Weighted cluster bounds for the Hubbard model on the Lieb lattice at n = 1

Spin-½ electrons move on an infinite two-dimensional lattice with sites A, B and C in each cell. Each cell's bonds, with the far end's cell offset in brackets, are A–B, A–C, B–A(1,0), C–A(0,1). Coordination numbers are 4 for A, and 2 for B and C.

  H = −Σ_bonds t T_ij + Σ_sites (U/2) q_i²,

with T_ij = Σ_σ (c†_iσ c_jσ + h.c.) and q_i = n_i − 1. Here t = 1 and U = 4. There is n = 1 electron per site, and e is the ground-state energy per site. How well do clusters of 2 to 8 sites, and stars, bound e from below?

Bounds are rounded outwards (lower ones down, upper ones up), and levels are rounded down unless marked “about”. Unless stated otherwise, gaps and percentages come from the printed numbers.

Single bonds. Sharing each site's terms equally among its bonds writes H as a sum of two-site operators h.
  4 per cell (1 = A, 2 = B): h = −T_12 + 0.5 q_1² + q_2². Its covalent and even ionic singlets form [[0, −2], [−2, 1.5]]. With N = 0 to 4 electrons the lowest levels are 1.5, 0.75 − 0.25√17 ≥ −0.2808, 0.75 − 0.25√73 ≥ −1.3861, 0.75 − 0.25√17 ≥ −0.2808 and 1.5.
The minima add, so e ≥ 4 × (−1.3861)/3 ≥ −1.8482.

Stars. Give each site its own terms and half of each of its bonds. Its neighbours then enter through a single orbital 2, with hopping ½√(Σt²).
  A: Σt² = 4 × 1², so h = −T_12 + 2 q_1², with lowest levels 2, 1 − √2 ≥ −0.4143, 1 − √5 ≥ −1.2361, 1 − √2 ≥ −0.4143 and 2 for N = 0 to 4.
  B and C: Σt² = 2 × 1², so h = −√0.5 T_12 + 2 q_1², with lowest levels 2, 1 − 0.5√6 ≥ −0.2248, 1 − √3 ≥ −0.7321, 1 − 0.5√6 ≥ −0.2248 and 2 for N = 0 to 4.
So e ≥ [−1.2361 + 2 × (−0.7321)]/3 = −0.9001.

Upper bounds come from trial states. Uncorrelated sites, filled at random so as to minimize just the on-site terms, have energy 0. A Hartree–Fock state (local spins up to 0.40, a net spin of 0.17 per site) gives e ≤ −0.5890. Separate strips holding 15/16 of the bonds, in matrix-product states of bond dimension 50, give e ≤ −0.5216. A gap is the distance from a lower bound to −0.5890, relative to the energy 0.5890 gained over the uncorrelated sites.

Anderson's clusters. Averaging a ground state over the lattice's symmetries keeps its energy and gives equivalent terms equal means. The equivalent sites are B ~ C. So if a cluster operator h has the same total coefficient, for each type of term, as one cell of H, then 3e = ⟨h⟩, which is at least the lowest level λ of h over all sectors of particle number and Sᶻ. Particle–hole symmetry makes a chemical potential unnecessary. A cluster's means refer to the lowest state of h, or to a mixture if there are several. The table gives the lower bound on e when each total is shared equally, and when the shares are optimized. Sites are named by position, so B10 is site B of cell (1,0).
row | sites | shape | bonds | largest sector | equal weights | optimized | gap | seconds
(a) | A00 B00 C00 | path | 2 | 9 | −1.2134 | −1.2134 | 106% | <0.1
(b) | A00 B00 A10 | path | 2 | 9 | −1.1475 | −1.1475 | 95% | <0.1
(c) | B01 C10 A11 B11 | star | 3 | 36 | −0.9608 | −0.9608 | 63% | <0.1
(d) | A00 B00 C00 A01 | path | 3 | 36 | −1.2156 | −1.0905 | 85% | <0.1
(e) | B01 C10 A11 B11 C11 | star | 4 | 100 | −0.8145 | −0.8145 | 38% | <0.1
(f) | A01 B01 C10 A11 B11 C11 | tree | 5 | 400 | −0.9466 | −0.7674 | 30% | 0.3
(g) | B00 B01 A10 B10 C10 A11 B11 | tree | 6 | 1225 | −0.9094 | −0.8470 | 44% | 0.8
(h) | A01 B01 A10 C10 A11 B11 C11 | tree | 6 | 1225 | −1.0028 | −0.7475 | 27% | 1
(i) | A00 B00 C00 A01 B01 A10 C10 A11 | 8-ring | 8 | 4900 | −0.9141 | −0.9141 | 55% | 2
(j) | A01 B01 A10 C10 A11 B11 C11 A12 | tree | 7 | 4900 | −1.0257 | −0.7353 | 25% | 13
With equal weights (d), (f), (g), (h), (i) and (j) each lose to some smaller cluster. Optimized, (f) with 6 sites beats every equal-weight row. At equal size, optimized (j) beats (i) despite having fewer bonds.

Number the sites as listed, from 1. Row (d) has bonds 12 13 34. Its optimized weights round to
  h = −1.05 T_12 − 2 T_13 − 0.95 T_34 + 2.14 q_1² − 0.14 q_4² + 0.78 q_2² + 3.22 q_3².
With 0, 1, 2, … electrons the lowest levels are about 6.00, 1.04, −2.19, −2.99, −3.271, −2.99, −2.19, 1.04, 6.00. The proved minimum gives e ≥ −3.2714/3 ≥ −1.0905.

Row (f) has bonds 12 24 34 45 46. Its optimized weights round to
  h = −0.34 T_12 − 1.25 T_24 − 2.41(T_34 + T_45 + T_46)/3 − 0.13 q_1² + 2.13 q_4² + 2.67 q_2² + 1.33(q_3² + q_5² + q_6²)/3.
The levels are about 6.00, 2.06, −0.72, −1.60, −1.96, −2.304, −2.301, −2.304, −1.96, −1.60, −0.72, 2.06, 6.00. The proved minimum gives e ≥ −2.3044/3 ≥ −0.7682. A separate certificate, not shown, has less rounded coefficients, and its own minimum over all particle numbers gives −0.7674.

Row (h) has bonds 12 25 34 45 56 57. In its certificate, h is the sum over rows of the coefficient times the average of the operators.
operators | equal share | mean at equal shares (uncertified) | optimized coefficient, rounded
T_ij, total −4:
  T_12, T_34 | 1/3 | 1.60 | −0.43
  T_25, T_45 | 1/3 | 0.68 | −2.07
  T_56, T_57 | 1/3 | 1.07 | −1.5
q_i² on A, total 2:
  q_1², q_3² | 2/3 | 0.25 | −0.14
  q_5² | 1/3 | 0.36 | 2.14
q_i² on B and C, total 4:
  q_2², q_4² | 1/2 | 0.28 | 3.31
  q_6², q_7² | 1/2 | 0.16 | 0.69
The levels are about 6.00, 2.40, −0.19, −1.44, −1.95, −2.230, −2.244, −2.242, −2.244, −2.230, −1.95, −1.44, −0.19, 2.40, 6.00. The proved minimum gives e ≥ −2.2438/3 ≥ −0.7480. A separate certificate with less rounded coefficients gives −0.7475. Equal weights let ⟨T_12⟩ exceed ⟨T_25⟩ by 0.92, and the optimum brings both to about 0.89.

Reweighting (h) gains 0.2553, or 62% of its gap at equal weights. By the unrounded bounds of separate runs, reweighting only T_ij gives 44% of that gain and only q_i² gives 25%.

The gap 0.1585 of (h) splits among the terms of H by the difference of their uncertified means:
term | coefficient per site | mean in the bound | in the best trial state | part of the gap
T_ij | −4/3 | 0.888 | 0.778 | 0.147
q_i² on A | 2/3 | 0.315 | 0.316 | 0.001
q_i² on B and C | 4/3 | 0.170 | 0.178 | 0.011

Result: −0.7353 ≤ e ≤ −0.5890, a gap of 25%. The lower bound comes from row (j), by a separate certificate that is not shown.